Extending a lower bound as orbitals are added: 5 electrons in 6 orbitals of the radical O[N][AlH2] with its Al–H6 bond stretched to 2.10 Å

The radical AlH₃NO (SMILES O[N][AlH2]), with its Al–H6 bond stretched from 1.54 to 2.10 Å. Bond lengths in Å: N–Al 1.76; Al–H5 1.54. We keep 5 electrons in 6 localized ROHF/cc-pVDZ orbitals of the doublet, and freeze the other 26. Filled in the mean field: 1 = σ(N–Al), 2 = σ(Al–H5). Half filled: 3 = p(N). Empty: 4 = σ*(Al–H5), 5 = σ*(N–Al), 6 = p(Al).

Let a_p and b_p remove an up and a down electron from orbital p, and E_pq = a_p†a_q + b_p†b_q. Then H = Σ h_pq E_pq + ½ Σ (pq|rs) (E_pq E_rs − δ_qr E_ps) is defined by these rounded integrals, with h_pq = h_qp and (pq|rs) = (qp|rs) = (rs|pq). Any others are set to zero. That can drop small repulsion integrals. With that and the rounding, this H is only a model of the active space. Energies are in millihartree.
h11 = −2604, h22 = −1707, h33 = −1867, h44 = −1168, h55 = −1297, h66 = −1279, h12 = −40, h14 = 22, h15 = −195, h24 = 21, h25 = 73, h36 = 117, h45 = 160
(11|11) = 714, (11|22) = 224, (11|33) = 570, (11|44) = 268, (11|55) = 417, (11|66) = 304, (22|22) = 554, (22|33) = 195, (22|44) = 461, (22|55) = 269, (22|66) = 278, (33|33) = 555, (33|44) = 232, (33|55) = 347, (33|66) = 278, (44|44) = 424, (44|55) = 280, (44|66) = 280, (55|55) = 333, (55|66) = 286, (66|66) = 306
(13|13) = 98, (14|14) = 8, (15|15) = 71, (16|16) = 11, (24|24) = 106, (25|25) = 17, (26|26) = 22, (35|35) = 18, (36|36) = 43, (45|45) = 26, (46|46) = 26, (56|56) = 23
(11|14) = −30, (11|15) = 133, (11|24) = 29, (11|25) = −31, (11|36) = −88, (11|45) = −43, (22|12) = −8, (22|14) = 18, (22|15) = −16, (22|24) = −99, (22|25) = 7, (22|36) = 21, (22|45) = −10, (33|14) = −22, (33|15) = 100, (33|24) = 22, (33|25) = −24, (33|36) = −97, (33|45) = −31, (44|14) = 12, (44|15) = −6, (44|24) = −79, (44|36) = 12, (44|45) = −12, (55|14) = −7, (55|15) = 36, (55|24) = 24, (55|25) = −12, (55|36) = −18, (55|45) = −18, (66|24) = 26, (66|25) = −6, (66|36) = 7, (66|45) = −9
(12|24) = 8, (13|16) = −20, (13|26) = 9, (13|35) = 16, (13|46) = 10, (13|56) = −29, (14|15) = −14, (14|36) = 8, (15|36) = −43, (15|45) = −7, (16|35) = −12, (25|45) = 16, (26|35) = −6, (26|46) = 21, (26|56) = −8, (35|46) = −6, (46|56) = −10

We have numbered the empty orbitals roughly in order of falling occupation, from a preliminary diagonalization of the whole active space. We begin with orbitals 1 to 4, dropping every term of H that has another, and then bring back the others one at a time. H, E₀, the operators and the sums over orbitals always refer to the orbitals kept so far.

E₀ is the lowest energy of this finite-basis H for 5 electrons with total spin 1/2. ⟨H⟩ is linear in the moments γ_pq = ⟨E_pq⟩ and Γ(pq|rs) = ⟨E_pq E_rs⟩ − δ_qr γ_ps, the spin-free one- and two-electron reduced density matrices (RDMs). As H is real, we can take the state to be real, with γ_pq = γ_qp and Γ(pq|rs) = Γ(rs|pq) = Γ(qp|sr). Minimizing ⟨H⟩ over all values of the moments that meet a chosen set of necessary conditions is a semidefinite program, and gives a lower bound (the variational 2-RDM method, or bootstrap).

Our operators are the excitations E_pq, the triplet excitations M_pq = √6 b_p†a_q, the singlet pairs S_pq = b_q a_p + b_p a_q, the triplet pairs T_pq = √6 a_q a_p, the hole pairs S† and T†, and c_p = √2 a_p and c†. The square roots only clear fractions. Averaging a state over all directions of its spin leaves γ and Γ unchanged, so we always do so, for trial states too. Then γ and Γ determine the averages of our operators' products. Normal ordering gives
⟨E_pq†E_rs⟩ = δ_pr γ_qs + Γ(qp|rs)
⟨M_pq†M_rs⟩ = 3δ_pr γ_qs − Γ(qp|rs) − 2Γ(qs|rp)
⟨S_pq†S_rs⟩ = Γ(pr|qs) + Γ(ps|qr)
⟨T_pq†T_rs⟩ = Γ(pr|qs) − Γ(ps|qr)
For holes, add 2δ_pq w_rs + 2δ_rs w_pq − δ_ps w_rq − δ_rq w_ps to each Γ(pq|rs), where w = δ − γ.

The N-representability conditions that we impose are:
- Sum rules, two for the number of electrons and one for the total spin: Σ γ_pp = 5, Σ_r Γ(pq|rr) = 4γ_pq and Σ Γ(pq|qp) = −4.
- Box bounds: 0 ≤ γ_pp ≤ 2, 0 ≤ Γ(pp|qq) ≤ 4, and any other γ is within ±1 and Γ within ±2.
- ⟨A†A⟩ ≥ 0 for each single operator A above.
- The square O†O has ⟨O†O⟩ ≥ 0 for every real combination O of the operators in a chosen basis, so that their moment matrix ⟨A†B⟩ is positive semidefinite. It has a block for each type of operator, and the constant 1 counts as type E. Complete blocks give the P (S, T), Q (S†, T†) and G (E, M) conditions.

This H is small enough to diagonalize, so we do that first. To make a trial state, we take the main kets of the exact lowest state, and optimize and round their amplitudes. This trial state, which we don't normalize, gives an upper bound. In its kets, pq creates the singlet pair a_p†b_q† + a_q†b_p†, pp creates a_p†b_p†, and a lone p creates a_p†.
ψ = 100|11 22 3⟩ − 9|11 44 3⟩
Its energy is U ≈ −6902.429, and its correlation energy, counted from its first ket, is 9.4. The orbitals hold 2.00, 1.98, 1.00 and 0.02 electrons. By the gap we mean U minus the lower bound, and by a gain or loss a rise or fall of the lower bound. We also solve with complete blocks beforehand, and use that bound and E₀ to judge our progress and decide when to stop.

We start with the operators that act only within orbitals {1, 3} or {2, 4}:
Complete blocks: c, c†
Block E: 1, E11, E13, E22, E24, E31, E33, E42, E44
Block M: M11, M13, M22, M24, M31, M33, M42, M44
Block S: all but S12, S14, S23 and S34
Block S†: all but S12†, S14†, S23† and S34†
Block T: T13, T24
Block T†: T13†, T24†
The bound is then −7326.

At each step we look for single operators or small groups that would rule out the current minimizer, and shortlist them, mainly by cheap estimates that use ψ. We try each candidate by solving again, and keep the one that raises the bound most per operator. Those that we show or work through are picked afterwards: the winner, and a sample that favours large gains and violations. Choices are made before rounding, and ties or very near ties are broken arbitrarily. Gains, losses and computed bounds follow from the rounded gaps, so a very small gain or loss shows as zero. Moments, matrix entries, weights and other diagnostics are each rounded from unrounded values, so they can disagree in the last digits, or show as zero when small. Numbers are computed in floating point unless they are called proved. Proved bounds are rounded outwards, and the windows between them come from the printed numbers, as do percentages. By the minimizer we mean the optimal moments, taken near their analytic centre if they aren't unique.

The dual solution is a certificate: it writes ⟨H⟩ as the bound plus nonnegative terms, such as weighted squares. A term's slack is its value in ψ, so the slacks add up to the gap and show where the bound, or ψ, falls short. In a tight certificate, an operator's square can therefore have a large weight only if the operator nearly annihilates ψ. A certificate's split into squares isn't unique, so squares that we quote in different places can come from different splits.

Step 1. The gap is 424. We try 25 candidates, and show 11.
(a) The minimizer has Γ(14|44) = −2 (0.00 in ψ; coefficient 24 in ⟨H⟩, counting every term with this moment), γ44 = 0.02, Γ(11|44) = 0.03, Γ(14|41) = −0.02 and Γ(44|44) = 0.02. For O = M14 − M44,
⟨O†O⟩ = [3γ44 − 2Γ(11|44) − Γ(14|41)] + [3γ44 − 3Γ(44|44)] + 6Γ(14|44) = 0.02 + 0.00 − 12.00 = −11.98, against 0 in ψ.
Adding M14 would constrain Γ(11|14), Γ(14|22), Γ(14|44), Γ(14|33) and Γ(12|24), whose box-bound terms have slack 98 + 94 + 70 + 66 + 32 = 360. It gains 216.
(b) The minimizer has Γ(11|14) = 2 (0.00 in ψ; coefficient −60 in ⟨H⟩). For A = S11† and B = S14†,
⟨A†A⟩ = 4 − 4γ11 + 2Γ(11|11) = 0.00
⟨A†B⟩ = −2γ14 + 2Γ(11|14) = 4, ⟨B†B⟩ = 2 − γ11 − γ44 + Γ(11|44) + Γ(14|41) = 0
So O = A − B has ⟨O†O⟩ = −8.0, against 0 in ψ.
Adding S14† would constrain Γ(11|14), Γ(14|44) and Γ(12|42), whose box-bound terms have slack 98 + 70 + 32 = 200. It gains 199.
(c) The minimizer has Γ(12|33) = −0.66 (0.00 in ψ; coefficient 0 in ⟨H⟩). For A = T13† and B = T23†,
⟨A†A⟩ = 6 − 3γ11 − 3γ33 + Γ(11|33) − Γ(13|31) = 0
⟨A†B⟩ = −3γ12 + Γ(12|33) − Γ(13|32) = −0.67, ⟨B†B⟩ = 6 − 3γ22 − 3γ33 + Γ(22|33) − Γ(23|32) = 0.02
So O = A + B has ⟨O†O⟩ = −1.3, against 0.02 in ψ.
Adding T23† gains 0.
Gains from other candidates: E14 → 328; E41 → 313; M12 → 170; M34 → 53; S14 → 193; S34† → 0; T14† → 0; T34† → 0.
We keep E14, which moves an electron from σ*(Al–H5) to σ(N–Al). Since E14 puts an electron into the nearly full σ(N–Al), it nearly annihilates ψ, and its square averages to about 0 there. The new certificate has E14 in the square of E14 + 0.3 E22 − 0.06 E11 − 0.47 + …, with weight 131, and its cross terms with E14 supply −16 of the coefficient −60 of Γ(11|14) in ⟨H⟩.

Step 2. The gap is 96.2. We try 20 candidates, and show 9.
Terms with most slack, taking at most one from each block: 16(2 − Γ(12|22)) has 32; 16(2 + Γ(12|24)) has 32.
(a) The minimizer has Γ(12|22) = 2 (0.00 in ψ; coefficient −16 in ⟨H⟩), γ11 = 2.00, γ12 = 0.00, γ22 = 1.98, Γ(11|22) = 3.97, Γ(12|21) = −1.98 and Γ(22|22) = 1.98. For O = M21 + M22,
⟨O†O⟩ = [3γ11 − 2Γ(11|22) − Γ(12|21)] + [3γ22 − 3Γ(22|22)] + 2[3γ12 − 3Γ(12|22)] = 0.04 + 0.00 − 12.00 = −11.96, against less than 0.1 in ψ.
Adding M21 would constrain Γ(12|22), Γ(12|24) and Γ(12|42), whose box-bound terms have slack 32 + 32 + 32 = 96. It gains 91.8.
(b) The minimizer has Γ(12|22) = 2 (0.00 in ψ; coefficient −16 in ⟨H⟩). For A = M12 and B = M22,
⟨A†A⟩ = 3γ22 − 2Γ(11|22) − Γ(12|21) = 0.00
⟨A†B⟩ = −3Γ(12|22) = −6, ⟨B†B⟩ = 3γ22 − 3Γ(22|22) = 0.00
So O = A + B has ⟨O†O⟩ = −12, against 0 in ψ.
Adding M12 would constrain Γ(12|22), Γ(12|24) and Γ(12|42), whose box-bound terms have slack 32 + 32 + 32 = 96. It gains 90.0.
(c) The minimizer has Γ(12|24) = −2 (0.00 in ψ; coefficient 16 in ⟨H⟩). For A = T12† and B = T24†,
⟨A†A⟩ = 6 − 3γ11 − 3γ22 + Γ(11|22) − Γ(12|21) = 0.00
⟨A†B⟩ = 3γ14 + Γ(12|24) − Γ(14|22) = −2.02, ⟨B†B⟩ = 6 − 3γ22 − 3γ44 + Γ(22|44) − Γ(24|42) = 0
So O = A + B has ⟨O†O⟩ = −4.0, against 0 in ψ.
Adding T12† would constrain Γ(12|24), whose box-bound term has slack 32. It gains 32.0.
Gains from other candidates: E12 → 95.3; E21 → 93.3; S12† → 64.0; S14† → 32.0; T12 → 27.8; T14 → 0.0.
We keep E12, which moves an electron from σ(Al–H5) to σ(N–Al). Since E12 puts an electron into the nearly full σ(N–Al), it nearly annihilates ψ, and its square averages to about 0 there. The new certificate has E12 in the square of E12 − 0.04 E14 + 0.04 E24 + 0.06 + …, with weight 228, and its cross terms with E12 supply all of the coefficient 16 of Γ(12|42) in ⟨H⟩.

Step 3. The gap is 0.949. We try 14 candidates, and show 8.
Slack in each block or other part of the certificate, leaving out any that rounds to zero: E 0.57, S 0.02, S† 0.06, c† 0.30.
Terms with most slack: the square of E12 − 0.06 E14 + 0.05 E24 + 0.07 + … with weight 228 has 0.48; the square of c1† + 0.26 c2† + … with weight 207 has 0.30.
(a) The minimizer has Γ(12|22) = 0.010 (0.000 in ψ; coefficient −16 in ⟨H⟩), γ22 = 1.983, Γ(11|22) = 3.964, Γ(12|21) = −1.981 and Γ(22|22) = 1.983. For O = M12 + M22,
⟨O†O⟩ = [3γ22 − 2Γ(11|22) − Γ(12|21)] + [3γ22 − 3Γ(22|22)] − 6Γ(12|22) = 0.002 + 0.000 − 0.060 = −0.058, against 0 in ψ.
Adding M12 gains 0.854.
(b) The minimizer has Γ(12|24) = −0.06 (0.00 in ψ; coefficient 16 in ⟨H⟩) and Γ(14|22) = −0.05 (0.00 in ψ; coefficient 36 in ⟨H⟩). For A = S12† and B = S24†,
⟨A†A⟩ = 2 − γ11 − γ22 + Γ(11|22) + Γ(12|21) = 0.00
⟨A†B⟩ = −γ14 + Γ(12|24) + Γ(14|22) = −0.09, ⟨B†B⟩ = 2 − γ22 − γ44 + Γ(22|44) + Γ(24|42) = 0
So O = A + B has ⟨O†O⟩ = −0.18, against 0 in ψ.
Adding S12† gains 0.787.
(c) The minimizer has Γ(12|24) = −0.063 (0.00 in ψ; coefficient 16 in ⟨H⟩), Γ(14|22) = −0.05 (0.00 in ψ; coefficient 36 in ⟨H⟩), γ44 = 0.02, Γ(11|44) = 0.03 and Γ(14|41) = −0.02. For O = M14 − M22,
⟨O†O⟩ = [3γ44 − 2Γ(11|44) − Γ(14|41)] + [3γ22 − 3Γ(22|22)] + 2[2Γ(12|24) + Γ(14|22)] = 0.02 + 0.00 − 0.35 = −0.33, against 0 in ψ.
Adding M14 gains 0.740.
Gains from other candidates: E21 → 0.768; S12 → 0.411; S14† → 0.772; T12† → 0.679; T14† → 0.336.
We keep M12, which moves an electron from σ(Al–H5) to σ(N–Al) and flips its spin. The new certificate has M12 in the square of M24 + 0.9 M12 + 0.48 M22 − 0.09 M42 + …, with weight 22, and its cross terms with M12 supply 6.8 of the coefficient 36 of Γ(14|22) in ⟨H⟩.

With 3 operators added, the gap is 0.095. We stop here, and accept this gap against the 0.049 that complete blocks would leave. We try removing each operator in turn, and drop 21 that add little. We keep these, with a gap of 0.096:
Block E: 1, E11, E12, E14, E22, E24, E42, E44
Block M: M11, M12, M22, M24, M42, M44
Block S: S11, S22, S24, S44
Block S†: S11†, S22†, S24†, S33†, S44†

The sum-of-squares certificate for the conditions that we chose, rounded to rational numbers and verified in exact arithmetic, proves E₀ ≥ −6902.526.

With the trial state, we have proved −6902.526 ≤ E₀ ≤ −6902.429, a window of 0.097, or 1.0% of ψ's correlation energy. Our earlier diagonalization gave E₀ ≈ −6902.476, so the lower bound is off by 0.050 and the upper by 0.047.

Now bring back orbital 5, σ*(N–Al). That can lower E₀, so the last lower bound need not hold.

As before, we first diagonalize H, solve with complete blocks, and make a trial state:
ψ = 500|11 22 3⟩ − 44|11 44 3⟩ − 18|22 55 3⟩ + 6|22 35 1⟩ + 5|11 25 3⟩ − 5|11 55 3⟩ + 4|22 45 3⟩ − 3|13 22 5⟩
Its energy is U ≈ −6905.845, and its correlation energy, counted from its first ket, is 12.8. The orbitals hold 2.00, 1.98, 1.00, 0.02 and 0.00 electrons.

With the basis that we have, the bound is −9335.

No operator in the basis acts on the new orbital yet. So for as long as box bounds account for over 30% of the gap, we try whole classes of operators that do, and keep the class that gains most per operator if it closes at least a fifth of the gap. The gap is 2429.
Terms with most slack: 169(2 + Γ(11|15)) has 336; 129(2 − Γ(15|22)) has 260; 109(2 − Γ(15|44)) has 219.
The off-diagonal moments that lower the minimizer's energy most, relative to ψ, are Γ(11|15) = −2 (−0.01 in ψ; coefficient 266 in ⟨H⟩), Γ(15|33) = −2 (−0.01 in ψ; coefficient 200 in ⟨H⟩) and γ45 = −1 (0.00 in ψ; coefficient 320 in ⟨H⟩).
add | gain
E15, E25, E35, E45 | 1456
E15, E25, E35, E45, E51, E52, E53, E54, E55 | 2288
E51, E52, E53, E54 | 1271
M15, M25, M35, M45 | 768
M15, M25, M35, M45, M51, M52, M53, M54, M55 | 1717
M51, M52, M53, M54 | 801
S15, S25, S35, S45, S55 | 982
S15†, S25†, S35†, S45†, S55† | 1083
T15, T25, T35, T45 | 56
T15†, T25†, T35†, T45† | 52
We keep E15, E25, E35 and E45.

The gap is 973.
Off the diagonal, the energy is lowered most by Γ(15|33) = −2 (−0.01 in ψ; coefficient 200 in ⟨H⟩), Γ(15|15) = −2 (−0.07 in ψ; coefficient 71 in ⟨H⟩) and Γ(33|45) = 1.79 (0.00 in ψ; coefficient −62 in ⟨H⟩).
add | gain
E51, E52, E53, E54 | 408
E51, E52, E53, E54, E55 | 832
M15, M25, M35, M45 | 80
M15, M25, M35, M45, M51, M52, M53, M54, M55 | 784
M51, M52, M53, M54 | 67
S15, S25, S35, S45, S55 | 756
S15†, S25†, S35†, S45†, S55† | 725
T15, T25, T35, T45 | 68
T15†, T25†, T35†, T45† | 38
We keep E51, E52, E53, E54 and E55.

The gap is 141.2.
Slack by part: box bounds 127, single operators 2, E 11, S† 1.
Off the diagonal, the energy is lowered most by Γ(13|53) = −2 (0.00 in ψ; coefficient 32 in ⟨H⟩), Γ(13|35) = −2 (−0.02 in ψ; coefficient 32 in ⟨H⟩) and Γ(11|15) = −0.05 (−0.01 in ψ; coefficient 266 in ⟨H⟩).
add | gain
M15, M25, M35, M45 | 1.1
M15, M25, M35, M45, M51, M52, M53, M54, M55 | 7.7
M51, M52, M53, M54 | 0.1
S15, S25, S35, S45, S55 | 5.7
S15†, S25†, S35†, S45†, S55† | 73.0
T15, T25, T35, T45 | 0.1
T15†, T25†, T35†, T45† | 0.1
We keep S15†, S25†, S35†, S45† and S55†.

We try the classes once more, but the one that gains most per operator would close less than a fifth of the gap, so we leave it out.

In tables, O combines the new operators, and perhaps some already in the basis, so that its square has a negative average at the minimizer.

Step 1. The gap is 68.2. We try 35 candidates, and show 7.
Terms with most slack: 32(2 + Γ(13|35)) has 63.
Off the diagonal, the energy is lowered most by Γ(13|35) = −2 (−0.02 in ψ; coefficient 32 in ⟨H⟩), Γ(11|15) = −0.07 (−0.01 in ψ; coefficient 266 in ⟨H⟩), Γ(15|33) = −0.07 (−0.01 in ψ; coefficient 200 in ⟨H⟩) and γ45 = −0.018 (−0.001 in ψ; coefficient 320 in ⟨H⟩).
add | O | ⟨O†O⟩ | in ψ | gain
E13 | E13 + 0.8 E53 | −2.6 | 0.60 | 61.4
E31 | E35 + 0.8 E31 | −2.7 | 0.59 | 61.9
M15, M33 | M15 − 0.7 M33 | −4.2 | 1.4 | 61.4
M15, M33, M51 | M15 − 0.9 M33 + 0.3 M51 | −6.4 | 3.0 | 63.3
M45 | M44 + M45 | −0.17 | 0.007 | 0.8
S13† | S13† + 0.8 S35† | −2.6 | 0.60 | 62.3
T13†, T35† | T13† + 0.5 T35† | −1.4 | 0.72 | 56.1
We keep S13†, which puts a singlet pair into σ(N–Al) and p(N). The new certificate has S13† in the square of S13† + 0.09 S35†, with weight 174, and its cross terms with S13† supply all of the coefficient 32 of Γ(13|35) in ⟨H⟩.

Step 2. The gap is 5.85. We try 34 candidates, and show 8.
Slack by part: single operators 0.9, E 2.5, M 0.3, S† 2.2.
add | O | ⟨O†O⟩ | in ψ | gain
E31 | E35 + 0.2 E31 | −0.019 | 0.030 | 1.01
M45 | M44 + M45 | −0.17 | 0.007 | 0.71
M54 | M44 + 0.5 M54 | −0.018 | 0.012 | 0.20
M55 | M44 + M55 | −0.039 | 0.0021 | 1.09
S33 | S44 − 0.9 S33 + 0.1 S22 | −0.014 | 0.0006 | 0.00
S33, S55 | S33 + S55 | −0.20 | 0.006 | 1.40
S55 | S44 + 0.9 S55 + 0.1 S22 | −0.076 | 0.0043 | 0.86
S14† | S11† − S14† + 0.06 S55† | −0.021 | 0.0059 | 0.18
We keep M55, which flips the spin in σ*(N–Al).

Step 3. The gap is 4.76. We try 33 candidates, and show 6.
add | O | ⟨O†O⟩ | in ψ | gain
M45 | M44 + 0.8 M45 | −0.066 | 0.0043 | 0.37
M52 | M22 + 0.02 M52 | −0.0027 | 0.00059 | 0.14
S33, S55 | S33 + S55 | −0.31 | 0.006 | 1.07
S55 | S44 + 0.9 S55 + 0.1 S22 | −0.045 | 0.0043 | 0.46
T14, T15 | T15 + 0.5 T14 | −0.0078 | 0.014 | 0.02
T13†, T35† | T13† + 0.06 T35† | −0.011 | 0.011 | 0.46
We keep S33 and S55. To see why S55 and S11 go together, note that S55|22 55 3⟩ = S11|11 22 3⟩. These kets have amplitudes −18 and 500 in ψ, so they cancel in S55 + 0.036 S11. Its square averages to 0.00044 in ψ, against 0.0055 for S55 alone. The new certificate has S55 in the square of S55 + 0.34 S44 + 0.2 S24 + 0.07 S33 + 0.05 S11 + …, with weight 46, and its cross terms with S55 supply 13 of the coefficient 18 of Γ(35|35) in ⟨H⟩.

Step 4. The gap is 3.69. We try 30 candidates, and show 8.
add | O | ⟨O†O⟩ | in ψ | gain
E31 | E35 + 0.1 E31 | −0.018 | 0.0063 | 0.42
M14 | M22 − 0.8 M14 | −0.039 | 0.0008 | 0.20
M15 | M22 + 0.5 M15 | −0.0080 | 0.0029 | 0.07
M45 | M44 + 0.7 M45 | −0.018 | 0.0031 | 0.27
S15 | S44 − 0.9 S15 + 0.1 S22 | −0.0087 | 0.0010 | 0.09
S45 | S33 + S45 | −0.041 | 0.0003 | 0.10
T24, T25 | T24 + 0.6 T25 | −0.0072 | 0.0018 | 0.12
T13†, T35† | T13† + 0.06 T35† | −0.010 | 0.011 | 0.39
We keep E31, which moves an electron from σ(N–Al) to p(N).

Step 5. The gap is 3.27. We try 30 candidates, and show 9.
Slack by part: single operators 0.23, E 1.53, M 0.38, S 0.09, S† 1.04.
Terms with most slack: the square of S13† + 0.1 S35† with weight 102 has 0.6; the square of E35 + 0.11 E31 with weight 55 has 0.5.
(a) The minimizer has Γ(12|25) = 0.027 (0.006 in ψ; coefficient 0 in ⟨H⟩). For A = M22 and B = M15,
⟨A†A⟩ = 3γ22 − 3Γ(22|22) = 0.000
⟨A†B⟩ = −2Γ(12|25) − Γ(15|22) = −0.021, ⟨B†B⟩ = 3γ55 − 2Γ(11|55) − Γ(15|51) = 0.017
So O = A + 0.7B has ⟨O†O⟩ = −0.021, against 0.0050 in ψ.
Adding M15 gains 0.05.
(b) The minimizer has Γ(44|45) = 0.0028 (0.0000 in ψ; coefficient −24 in ⟨H⟩) and γ45 = −0.0028 (−0.0006 in ψ; coefficient 320 in ⟨H⟩). For A = M44 and B = M45,
⟨A†A⟩ = 3γ44 − 3Γ(44|44) = 0.000
⟨A†B⟩ = 3γ45 − 3Γ(44|45) = −0.017, ⟨B†B⟩ = 3γ55 − 2Γ(44|55) − Γ(45|54) = 0.012
So O = A + 0.7B has ⟨O†O⟩ = −0.018, against 0.0031 in ψ.
Adding M45 gains 0.21.
(c) The minimizer has Γ(13|31) = −0.990 (−0.998 in ψ; coefficient 98 in ⟨H⟩) and Γ(13|35) = −0.10 (−0.02 in ψ; coefficient 32 in ⟨H⟩). For A = T13† and B = T35†,
⟨A†A⟩ = 6 − 3γ11 − 3γ33 + Γ(11|33) − Γ(13|31) = 0.0009
⟨A†B⟩ = 3γ15 + Γ(13|35) − Γ(15|33) = −0.131, ⟨B†B⟩ = 6 − 3γ33 − 3γ55 + Γ(33|55) − Γ(35|53) = 2.98
So O = A + 0.04B has ⟨O†O⟩ = −0.0048, against 0.0065 in ψ.
Adding T13† and T35† gains 0.16.
Gains from other candidates: M14 → 0.15; M21 → 0.19; S14 → 0.05; S15 → 0.07; S45 → 0.10; T12†, T24† and T45† → 0.03.
We keep M45, which moves an electron from σ*(N–Al) to σ*(Al–H5) and flips its spin.

Steps 6 and 7, showing only what we keep:
step | gap | add | O | ⟨O†O⟩ | in ψ | gain
6 | 3.06 | E21 | E24 + 0.6 E21 + 0.1 E42 | −0.0079 | 0.0060 | 0.20
7 | 2.861 | M15, M33, M51 | M15 − 0.07 M33 − 0.05 M51 | −0.012 | 0.010 | 0.959

With 24 operators added, the gap is 1.902. We stop here, and accept this gap against the 1.024 that complete blocks would leave. We try removing each operator in turn, and drop E53, which adds little. The gap is then 1.902.

The sum-of-squares certificate for the conditions that we chose, rounded to rational numbers and verified in exact arithmetic, proves E₀ ≥ −6907.748.

With the trial state, we have proved −6907.748 ≤ E₀ ≤ −6905.845, a window of 1.903, or 15% of ψ's correlation energy. Our earlier diagonalization gave E₀ ≈ −6905.980, so the lower bound is off by 1.768 and the upper by 0.135.

Now bring back orbital 6, p(Al).

As before, we first diagonalize H, solve with complete blocks, and make a trial state:
ψ = 100|11 22 3⟩ − 9|11 44 3⟩ − 4|22 55 3⟩ − 2|11 66 3⟩ + 2|15 22 6⟩ − 2|22 33 6⟩ + 2|22 35 1⟩ + |11 26 5⟩ − |11 55 3⟩ − |14 22 6⟩ + |22 45 3⟩ − |22 56 1⟩ + |26 33 1⟩
Its energy is U ≈ −6908.650, and its correlation energy, counted from its first ket, is 15.7. The orbitals hold 1.99, 1.98, 1.00, 0.02, 0.01 and 0.00 electrons.

With the basis that we have, the bound is −10068.

The gap is 3159.
Slack by part: box bounds 3025, single operators 3, E 74, M 9, S 1, S† 47.
Terms with most slack: 145(2 − Γ(33|36)) has 290; 127(2 − Γ(11|36)) has 254; 91(2 + Γ(22|36)) has 182.
Off the diagonal, the energy is lowered most by Γ(33|36) = 2 (0.00 in ψ; coefficient −194 in ⟨H⟩), Γ(11|36) = 2 (0.00 in ψ; coefficient −176 in ⟨H⟩), Γ(15|33) = −1.70 (−0.02 in ψ; coefficient 200 in ⟨H⟩) and γ36 = −1 (0.00 in ψ; coefficient 234 in ⟨H⟩).
add | gain
E16, E26, E36, E46, E56 | 1461
E16, E26, E36, E46, E56, E61, E62, E63, E64, E65, E66 | 3068
E61, E62, E63, E64, E65 | 1286
M16, M26, M36, M46, M56 | 905
M16, M26, M36, M46, M56, M61, M62, M63, M64, M65, M66 | 1649
M61, M62, M63, M64, M65 | 591
S16, S26, S36, S46, S56, S66 | 856
S16†, S26†, S36†, S46†, S56†, S66† | 1434
T16, T26, T36, T46, T56 | 141
T16†, T26†, T36†, T46†, T56† | 46
We keep E16, E26, E36, E46 and E56.

The gap is 1698.
Terms with most slack: 141(2 − Γ(33|36)) has 281; 67(2 + Γ(36|66)) has 135; 58(2 − Γ(13|65)) has 116.
Off the diagonal, the energy is lowered most by Γ(15|33) = −2 (−0.02 in ψ; coefficient 200 in ⟨H⟩), Γ(33|36) = 2 (0.00 in ψ; coefficient −194 in ⟨H⟩) and Γ(33|45) = 1.95 (0.00 in ψ; coefficient −62 in ⟨H⟩).
add | gain
E61, E62, E63, E64, E65 | 785
E61, E62, E63, E64, E65, E66 | 1607
M16, M26, M36, M46, M56 | 737
M16, M26, M36, M46, M56, M61, M62, M63, M64, M65, M66 | 1440
M61, M62, M63, M64, M65 | 780
S16, S26, S36, S46, S56, S66 | 1048
S16†, S26†, S36†, S46†, S56†, S66† | 1147
T16, T26, T36, T46, T56 | 183
T16†, T26†, T36†, T46†, T56† | 83
We keep E61, E62, E63, E64, E65 and E66.

Step 1. The gap is 90.6. We try 30 candidates.
Slack by part: single operators 2, E 85, M 1, S 1, S† 2.
Terms with most slack: the square of E31 − 0.78 E56 − 0.72 E65 − 0.51 E61 + … with weight 40 has 62.
Off the diagonal, the energy is lowered most by Γ(11|36) = 0.42 (0.00 in ψ; coefficient −176 in ⟨H⟩), Γ(13|61) = 1.16 (0.00 in ψ; coefficient −40 in ⟨H⟩) and γ15 = 0.08 (−0.02 in ψ; coefficient −390 in ⟨H⟩).
As a check, we then solve for each operator not yet in block E, with these gains: E13 → 68.4; E23 → 0.0; E32 → 0.0; E33 → 0.0; E34 → 0.0; E41 → 1.6; E43 → 0.2; E53 → 3.0.
And for each not yet in block M: M13 → 0.0; M14 → 0.1; M16 → 0.0; M21 → 0.1; M23 → 0.0; M25 → 0.5; M26 → 0.0; M31 → 0.0; M32 → 0.0; M34 → 0.0; M35 → 0.0; M36 → 50.2; M41 → 0.4; M43 → 0.0; M46 → 0.0; M52 → 0.0; M53 → 0.0; M54 → 0.4; M56 → 0.0; M61 → 0.0; M62 → 0.0; M63 → 34.7; M64 → 0.0; M65 → 0.0; M66 → 2.8.
And for each not yet in block S†: S12† → 0.0; S14† → 0.1; S16† → 37.2; S23† → 0.0; S26† → 0.0; S34† → 0.0; S36† → 3.4; S46† → 0.0; S56† → 2.3; S66† → 1.9.
The best of these is also the best of our candidates. We keep E13, which moves an electron from p(N) to σ(N–Al). The new certificate has E13 in the square of E13 + 0.35 E35 − 0.27 E65 − 0.18 E16 + …, with weight 105, and its cross terms with E13 supply −37 of the coefficient −40 of Γ(13|61) in ⟨H⟩.

Step 2. The gap is 22.18. We try 31 candidates, and show 8.
Slack by part: single operators 1.4, E 17.6, M 1.0, S 0.4, S† 1.8.
Terms with most slack: the square of E36 + 0.93 E22 + 0.86 E44 − 2.12 + … with weight 105 has 6.
(a) The minimizer has Γ(34|35) = −0.14 (0.00 in ψ; coefficient 0 in ⟨H⟩), Γ(33|33) = 0.00, Γ(44|55) = 0 and Γ(45|54) = 0. For O = S33 + S45,
⟨O†O⟩ = 2Γ(33|33) + [Γ(44|55) + Γ(45|54)] + 4Γ(34|35) = 0.00 + 0.00 − 0.56 = −0.56, against 0.003 in ψ.
Adding S45 gains 1.46.
(b) The minimizer has Γ(36|36) = −0.18 (0.00 in ψ; coefficient 43 in ⟨H⟩) and Γ(66|66) = 0. For O = S33 + S66,
⟨O†O⟩ = 2Γ(33|33) + 2Γ(66|66) + 4Γ(36|36) = 0.00 + 0.00 − 0.72 = −0.72, against 0.004 in ψ.
Adding S66 gains 6.16.
Gains from other candidates: E53 → 3.06; M25 → 0.63; M54 → 0.46; S36† → 0.81; S66† → 2.77; T15 and T36 → 0.36.
We keep S66, which takes a singlet pair from p(Al).

Step 3. The gap is 16.02. We try 30 candidates, and show 10.
Terms with most slack: the square of E35 + 0.74 E13 − 0.38 E16 − 0.15 E61 + … with weight 81 has 4.8.
(a) The minimizer has Γ(16|35) = 0.20 (−0.01 in ψ; coefficient −24 in ⟨H⟩) and Γ(11|33) = 1.94 (1.99 in ψ). For A = S13† and B = S56†,
⟨A†A⟩ = 2 − γ11 − γ33 + Γ(11|33) + Γ(13|31) = 0.010
⟨A†B⟩ = Γ(15|36) + Γ(16|35) = 0.32, ⟨B†B⟩ = 2 − γ55 − γ66 + Γ(55|66) + Γ(56|65) = 1.95
So O = A − 0.2B has ⟨O†O⟩ = −0.040, against 0.068 in ψ.
Adding S56† gains 1.71.
(b) The minimizer has Γ(34|35) = −0.18 (0.00 in ψ; coefficient 0 in ⟨H⟩), Γ(33|33) = 0.00, Γ(44|55) = 0.00 and Γ(45|54) = 0.00. For O = S33 + S45,
⟨O†O⟩ = 2Γ(33|33) + [Γ(44|55) + Γ(45|54)] + 4Γ(34|35) = 0.00 + 0.00 − 0.72 = −0.72, against 0.003 in ψ.
Adding S45 gains 1.15.
(c) The minimizer has Γ(16|35) = 0.20 (−0.01 in ψ; coefficient −24 in ⟨H⟩), Γ(26|35) = 0.14 (0.02 in ψ; coefficient −12 in ⟨H⟩), γ33 = 0.98, γ66 = 0.028, Γ(16|61) = −0.012, Γ(16|62) = −0.010, Γ(26|62) = −0.02 and Γ(35|53) = 0.02. For O = E16 + 0.8 E26 − 0.3 E53,
⟨O†O⟩ = [γ66 + Γ(16|61)] + 0.64[γ66 + Γ(26|62)] + 0.09[γ33 + Γ(35|53)] + 1.6Γ(16|62) − 0.6Γ(16|35) − 0.48Γ(26|35) = 0.016 + 0.005 + 0.090 − 0.016 − 0.120 − 0.067 = −0.092, against 0.087 in ψ.
Adding E53 gains 3.38.
Gains from other candidates: E34 → 0.06; M21 → 0.13; M35 and M43 → 0.51; M36 → 0.15; M41 → 0.03; S36 → 0.91; S36† → 1.28.
We keep E53, which moves an electron from p(N) to σ*(N–Al).

Step 4. The gap is 12.64. We try 29 candidates, and show 10.
Slack by part: single operators 0.9, E 9.5, M 0.7, S 0.4, S† 1.1.
(a) The minimizer has Γ(34|35) = −0.17 (0.00 in ψ; coefficient 0 in ⟨H⟩), Γ(33|33) = 0.00, Γ(44|55) = 0.00 and Γ(45|54) = 0.00. For O = S33 + S45,
⟨O†O⟩ = 2Γ(33|33) + [Γ(44|55) + Γ(45|54)] + 4Γ(34|35) = 0.00 + 0.00 − 0.68 = −0.68, against 0.003 in ψ.
Adding S45 gains 1.15.
(b) The minimizer has Γ(16|53) = −0.010 (−0.001 in ψ; coefficient −24 in ⟨H⟩), Γ(11|55) = 0.008, Γ(13|56) = 0.000, Γ(15|51) = 0.004, Γ(33|66) = 0.005 and Γ(36|63) = 0.004. For O = T36 − 0.9 T15,
⟨O†O⟩ = [Γ(33|66) − Γ(36|63)] + 0.81[Γ(11|55) − Γ(15|51)] − 1.8[Γ(13|56) − Γ(16|53)] = 0.0010 + 0.0032 − 0.0180 = −0.0138, against 0.0030 in ψ.
Adding T15 and T36 gains 0.15.
(c) The minimizer has Γ(13|16) = 0.13 (0.02 in ψ; coefficient −40 in ⟨H⟩). For A = S11† and B = S36†,
⟨A†A⟩ = 4 − 4γ11 + 2Γ(11|11) = 0.021
⟨A†B⟩ = 2Γ(13|16) = 0.25, ⟨B†B⟩ = 2 − γ33 − γ66 + Γ(33|66) + Γ(36|63) = 1.00
So O = A − 0.2B has ⟨O†O⟩ = −0.039, against 0.033 in ψ.
Adding S36† gains 1.33.
Gains from other candidates: E23 → 0.03; M16 and M31 → 0.56; M41 → 0.10; M63 → 0.63; M66 → 0.45; S36 → 0.98; T13† and T16† → 0.19.
We keep S36†, which puts a singlet pair into p(N) and p(Al).

Step 5. The gap is 11.31. We try 30 candidates, and show 9.
add | O | ⟨O†O⟩ | in ψ | gain
E41 | E15 − 0.1 E63 + 0.05 E51 − 0.04 E41 | −0.0024 | 0.0050 | 0.96
M21 | M11 + 0.6 M55 + 0.3 M21 − 0.2 M45 | −0.0060 | 0.011 | 0.16
M35, M46 | M35 + M46 | −4.7 | 0.02 | 0.40
M43, M65 | M65 + 0.4 M43 | −0.45 | 0.49 | 0.26
S15 | S24 + 0.8 S66 + 0.7 S33 − 0.4 S15 + 0.04 S11 + 0.04 S22 | −0.0017 | 0.013 | 0.03
S25 | S55 + 0.8 S25 + 0.05 S11 | −0.0083 | 0.0045 | 0.16
S36, S45 | S36 − S45 | −2.4 | <0.01 | 1.64
S56† | S13† − 0.1 S56† | −0.020 | 0.016 | 0.76
T36, T45 | T36 − T45 | −2.4 | <0.01 | 0.41
We keep E41, which moves an electron from σ(N–Al) to σ*(Al–H5).

Steps 6 and 7, showing only what we keep:
step | gap | add | O | ⟨O†O⟩ | in ψ | gain
6 | 10.35 | M63 | M15 + 0.1 M63 − 0.05 M51 | −0.033 | 0.027 | 1.06
7 | 9.29 | S66† | S22† + 0.1 S44† + 0.06 S66† + 0.04 S55† | −0.016 | 0.011 | 0.89

With 18 operators added, the gap is 8.40. We stop here, and accept this gap against the 4.78 that complete blocks would leave. We try removing each operator in turn, and drop S13†, S15†, S24†, S25†, S35† and S45†, which add little. The gap is then 8.64.

The sum-of-squares certificate for the conditions that we chose, rounded to rational numbers and verified in exact arithmetic, proves E₀ ≥ −6917.30. These are some of its main squares:
weight | operator | slack
355 | E15 − 0.29 E22 − 0.28 E55 + 0.78 + … | 1.1
231 | E22 + 0.91 E44 + 0.61 E66 − 1.77 + … | 1.5
79 | S22† + 0.1 S44† + 0.04 S11† + 0.03 S66† + … | 0.2
57 | M24 + 0.5 M22 + 0.45 M44 − 0.13 M55 + … | 0.1
45 | S44 + 0.32 S66 + 0.27 S55 + 0.11 S22 + … | 0.1
The sum E22 + E44 counts the electrons in σ(Al–H5) and σ*(Al–H5) together, and that number fluctuates much less than its parts: its variance is 0.0028 in ψ, against 0.034 for E22 alone.

With the trial state, we have proved −6917.30 ≤ E₀ ≤ −6908.65, a window of 8.65, or 55% of ψ's correlation energy. Our earlier diagonalization gave E₀ ≈ −6909.39, so the lower bound is off by 7.91 and the upper by 0.74.

Here is a summary, with the gaps that complete blocks would leave, alone and with the T1 and T2 conditions (⟨O†O + OO†⟩ ≥ 0 for every cubic O):
orbitals | operators kept | gap | with P, Q and G | with T1 and T2 too
4 | 23 | 0.096 | 0.049 | 0.047
5 | 46 | 1.902 | 1.024 | 0.140
6 | 58 | 8.64 | 4.78 | 0.996